Ising model on the pyrochlore lattice, with J₁, J₂, W and h

The infinite pyrochlore lattice has sites (0,0,0), (1,1,0), (1,0,1), (0,1,1), repeated with periods (2,2,0), (2,0,2) and (0,2,2), with metric R² = x² + y² + z². Each site has a spin σ = ±1, and H = Σ J σᵢσⱼ + Σ W σᵢσⱼσₖ − Σ h σᵢ, counting each pair once, with couplings labelled by symmetry class. W acts on every image of the triangle (−1,−1,0), (0,0,0), (1,0,1) (6 per site).

class | R² | example | pairs per site
1 | 2 | (0,0,0) to (1,1,0) | 3
2 | 6 | (0,0,0) to (2,−1,1) | 6

Bound the ground-state energy per site, E₀, for (J₁, J₂, W, h) = (5, −2, −1, 11), (−5, 4, −2, 2), (6, −5, 1, 8), (8, 3, 3, 2) and (6, 3, 2, 16).

With spatial averages M = ⟨σ⟩, C = ⟨σᵢσⱼ⟩ and T = ⟨σᵢσⱼσₖ⟩, the energy per site is E = 3J₁C₁ + 6J₂C₂ + 6WT − hM. An inequality that holds in every state of a small cluster can be averaged over all the cluster's symmetry images. That makes it a linear constraint on these moments in any configuration, periodic or not. Below, a, b, c, … are the values on a cluster's sites, in order, and brackets give the classes of their pairs. Each step adds a constraint that the last optimum violates, and minimizes E again. The steps were picked from a wider search, with the final certificate known.

For (5, −2, −1, 11), E = −11M + 15C₁ − 12C₂ − 6T. Term by term, E ≥ −44 at the moments (M, C₁, C₂, T) = (1, −1, 1, 1).
On the pair a (0,0,0), b (1,1,0) [in class 1], L₁ = ⟨(1−a)(1−b)⟩ = 1 − 2M + C₁ ≥ 0. It was −2 at the last optimum; now linear programming gives E ≥ −33 at (0, −1, 1, 1).
On the triangle a (0,0,0), b (1,1,0), c (2,−1,1) [ab in class 1; ac, bc in 2], ⟨(a+b−c)²⟩ = 3 + 2C₁ − 4C₂ ≥ 1, as the sum is odd, so L₂ = 1 + C₁ − 2C₂ ≥ 0. It was −2; now E ≥ −21 at (0, −1, 0, 1).
On (0,0,0), (1,1,0), (1,0,1) [all pairs in class 1], (a+b+c)² ≥ 1 gives L₃ = 1 + 3C₁ ≥ 0. It was −2; now E ≥ −56/3 at (1/3, −1/3, 1/3, 1).
On (−1,−1,0), (0,0,0), (1,0,1) [ab, bc in 1; ac in 2; abc in T], L₄ = ⟨(1−a)(1−b)(1−c)⟩ = 1 − 3M + 2C₁ + C₂ − T ≥ 0. It was −4/3; now E ≥ −14 at (1, 1, 1, 1).
The certificate is E + 14 = (1/4)L₁ + (31/4)L₂ + (7/2)L₄ + (5/2)(1 − T), in which no term is negative. From above, a search of periodic cells suggests σ = +1 everywhere. Per cell 0 of 12 and 0 of 24 pairs are antiparallel, which matches the optimum, so E₀ = −14.
Relative to the ordering energy (a uniformly random configuration’s energy minus this one’s), 14, the gap went 214%, 136%, 50%, 33%, 0, and dropping one constraint reopens it to 73% (L₂) or 33% (L₄). Dropping just L₁ costs nothing. For general couplings the multipliers are (5h − 18J₁ − 18J₂)/4 on L₁, (6J₁ − 6J₂ − h)/4 on L₂, (6J₁ + 6J₂ − h)/2 on L₄ and (h − 6J₁ − 6J₂ − 12W)/2 on (1 − T). Varying h alone, the proof holds for 54/5 ≤ h ≤ 18.

For (−5, 4, −2, 2), E = −2M − 15C₁ + 24C₂ − 12T. With L₁ to L₄, E ≥ −155/3 at (1/3, 1, −1, 1).
On (0,0,0), (2,−1,1) [in class 2], L₅ = ⟨(1−a)(1−b)⟩ = 1 − 2M + C₂ ≥ 0. It was −2/3; now E ≥ −51 at (0, 1, −1, 1).
On (2,2,0), (1,0,1), (3,1,2) [all pairs in class 2], (a+b+c)² ≥ 1 gives L₆ = 1 + 3C₂ ≥ 0. It was −2; now E ≥ −107/3 at (1/3, 1, −1/3, 1).
On (−1,−1,0), (0,0,0), (1,0,1) [ab, bc in 1; ac in 2], (a−b+c)² ≥ 1 gives L₇ = 1 − 2C₁ + C₂ ≥ 0. It was −4/3; now E ≥ −227/9 at (1/9, 1/3, −1/3, 1).
On the sites of L₄, L₈ = ⟨(1+a)(1−b)(1+c)⟩ = 1 + M − 2C₁ + C₂ − T ≥ 0. It was −8/9; now E ≥ −53/3 at (1/3, 1/3, −1/3, 1/3).
On a (4,0,0), b (1,1,0), c (2,2,0), d (1,0,1), e (3,1,2) [bc, bd in 1; ae, cd, ce, de in 2; ac, be in a further class 3, with R² = 8; ab, ad in a further class 4, with R² = 10], ⟨(a−b+2c+d+2e−2)²⟩ = 15 − 20M − 6C₁ + 20C₂ ≥ 1, so L₉ = 7 − 10M − 3C₁ + 10C₂ ≥ 0. It was −2/3; now E ≥ −679/39 at (11/39, 11/39, −1/3, 5/13).
On a (1,1,0), b (2,2,0), c (0,1,1), d (3,2,1), e (2,0,2), f (1,3,2), add these lines, whose means follow the arrows:
  −(a + b + c) − 2(e + f) → −7M
  −(ab + ac) − 2bd → −4C₁
  3bc + 2(ad + ae + bf + cf + de) → 13C₂
  2ef − 2cd → 0, in class 4
  −abc → −T
Over 2⁶ states the least sum is −7, so L₁₀ = 7 − 7M − 4C₁ + 13C₂ − T ≥ 0. It was −32/39; now E ≥ −17 at (1/5, 1/5, −1/3, 7/15).
The certificate is E + 17 = (5/2)L₄ + 2L₆ + 9L₈ + (1/2)L₁₀. Take σ = −1 only where 3x − z ≡ 0, 1, 7, 8 mod 10 (20-site cell). Per cell 24 of 60 and 80 of 120 pairs are antiparallel, which matches the optimum, so E₀ = −17.
Relative to the ordering energy, 17, the gap went 204%, 200%, 110%, 48%, 3.9%, 2.4%, 0, and dropping one constraint reopens it to 17% (L₄), 16% (L₆), 48% (L₈) or 2.4% (L₁₀). As M = 1/5 − (1/20)L₄ + (2/5)L₆ + (3/20)L₈ − (1/10)L₁₀, any configuration within ε of E₀ has 1/5 − (1/5)ε ≤ M ≤ 1/5 + (1/5)ε.

For (6, −5, 1, 8), E = −8M + 18C₁ − 30C₂ + 6T. With L₁ to L₁₀, E ≥ −26 at (1, 1, 1, −1).
On (−1,−1,0), (0,0,0), (1,0,1) [ac in class 2; abc in T], ⟨(1−a)(1−b)(1+c) + (1+a)(1−b)(1−c)⟩ = 2 − 2M − 2C₂ + 2T, so L₁₁ = 1 − M − C₂ + T ≥ 0. It was −2; now E ≥ −62/3 at (1/3, −1/3, 1/3, −1/3).
On the regular tetrahedron a (0,0,0), b (1,1,0), c (1,0,1), d (0,1,1) [all pairs in class 1], ⟨(a+b+c+d−1)²⟩ = 5 − 8M + 12C₁ ≥ 1, so L₁₂ = 1 − 2M + 3C₁ ≥ 0. It was −2/3; now E ≥ −20 at (0, −1/3, 1/3, −2/3).
On the tetrahedron a (−1,−1,0), b (0,0,0), c (1,0,1), d (0,1,1), add:
  cd → C₁
  abc + abd → 2T
Over 2⁴ states the least sum is −1, so L₁₃ = 1 + C₁ + 2T ≥ 0. It was −2/3; now E ≥ −98/5 at (1/5, −1/5, 2/5, −2/5).
On a (2,1,−1), b (0,0,0), c (1,1,0), d (2,2,0), e (1,0,1), f (0,1,1), add:
  −(b + f) − 2c → −4M
  2(be + bf + ef) + bc + cf → 8C₁
  −(ab + ae + de + df) → −4C₂
  abc + ace + cde + cdf → 4T
Over 2⁶ states the least sum is −4, so L₁₄ = 1 − M + 2C₁ − C₂ + T ≥ 0. It was −2/5; now E ≥ −19 at (1/2, 0, 1/2, 0).
The certificate is E + 19 = 12L₂ + (9/2)L₁₁ + L₁₂ + (3/2)L₁₄. Take σ = −1 only at (0,0,0), (2,3,1), (3,1,2), (1,2,3), with periods (4,0,0), (0,4,0), (0,0,4) (16-site cell). Per cell 24 of 48 and 24 of 96 pairs are antiparallel, which matches the optimum, so E₀ = −19.
Relative to the ordering energy, 19, the gap went 37%, 8.8%, 5.3%, 3.2%, 0, and dropping one constraint reopens it to 68% (L₂), 37% (L₁₁) or 3.2% (L₁₄). Dropping just L₁₂ costs nothing. The simpler choice of σ = −1 only where 2x + y ≡ 0, 3 mod 4 (8-site cell) has moments (0, −1/3, 1/3, 0), so the certificate's nonzero term is L₁₁ = 2/3, and it lies (9/2)·(2/3) = 3 above the lower bound.

For (8, 3, 3, 2), E = −2M + 24C₁ + 18C₂ + 18T. With L₁ to L₁₄, E ≥ −20 at (0, −1/3, −1/3, −1/3).
On the sites of L₁₃, add:
  −(c + d) → −2M
  2cd + bc + bd → 4C₁
  ac + ad → 2C₂
  abc + abd → 2T
Over 2⁴ states the least sum is −2, so L₁₅ = 1 − M + 2C₁ + C₂ + T ≥ 0. It was −1/3; now E ≥ −58/3 at (−1/3, −1/3, −1/3, −1/3).
On a (2,1,−1), b (1,2,−1), c (0,0,0), d (1,1,0), e (2,2,0), f (1,0,1), g (0,1,1), add:
  2d → 2M
  ab + ae + be + cf + cg + fg → 6C₁
  ac + af + bc + bg + ef + eg → 6C₂
  acd + adf + bcd + bdg + def + deg → 6T
Over 2⁷ states the least sum is −4, so L₁₆ = 2 + M + 3C₁ + 3C₂ + 3T ≥ 0. It was −4/3; now E ≥ −14 at (1/3, 1/9, −1/3, −5/9).
The certificate is E + 14 = 6L₁₅ + 4L₁₆. Take σ = −1 only where y ≡ 0 mod 2 (4-site cell). Per cell 8 of 12 and 16 of 24 pairs are antiparallel, and the moments are (0, −1/3, −1/3, 0), so E₀ = −14.
Relative to the ordering energy, 14, the gap went 43%, 38%, 0, and dropping one constraint reopens it to 9.5% (L₁₅) or 38% (L₁₆).

For (6, 3, 2, 16), E = −16M + 18C₁ + 18C₂ + 12T. With L₁ to L₁₆, E ≥ −16 at (1/3, 1/9, −1/3, −5/9).
On a (0,−2,−2), b (−2,0,−2), c (0,−1,−1), d (−1,0,−1), e (−2,−2,0), f (−1,−1,0), g (0,0,0), k (1,1,0), l (2,2,0), m (1,0,1), o (0,1,1), p (2,0,2), r (0,2,2), add:
  6g − 2(c + d + f + k + m + o) → −6M
  4(cd + cf + df + km + ko + mo) → 24C₁
  3(ck + cm + dk + do + fm + fo) + ad + af + bc + bf + ce + de + kp + kr + lm + lo + mr + op → 30C₂
  3(cgk + cgm + dgk + dgo + fgm + fgo) + acd + acf + bcd + bdf + cef + def + klm + klo + kmp + kor + mop + mor → 30T
Over 2¹³ states the least sum is −18, so L₁₇ = 3 − M + 4C₁ + 5C₂ + 5T ≥ 0. It was −4/3; now E ≥ −14 at (1/2, 0, 0, −1/2).
The certificate is E + 14 = (3/2)L₄ + 3L₅ + (7/5)L₁₂ + (27/10)L₁₇. Take σ = −1 only where x − y − z ≡ 2 mod 4 (4-site cell). Per cell 6 of 12 and 12 of 24 pairs are antiparallel, which matches the optimum, so E₀ = −14.
Relative to the ordering energy, 14, the gap went 14%, 0, and dropping one constraint reopens it to 4.8% (L₄), 2.0% (L₅) or 14% (L₁₇). Dropping just L₁₂ costs nothing. As M = 1/2 + (3/8)L₄ − (3/4)L₅ − (7/20)L₁₂ + (3/40)L₁₇, any configuration within ε of E₀ has 1/2 − (1/4)ε ≤ M ≤ 1/2 + (1/4)ε.

The searches whose results were kept took 2 s.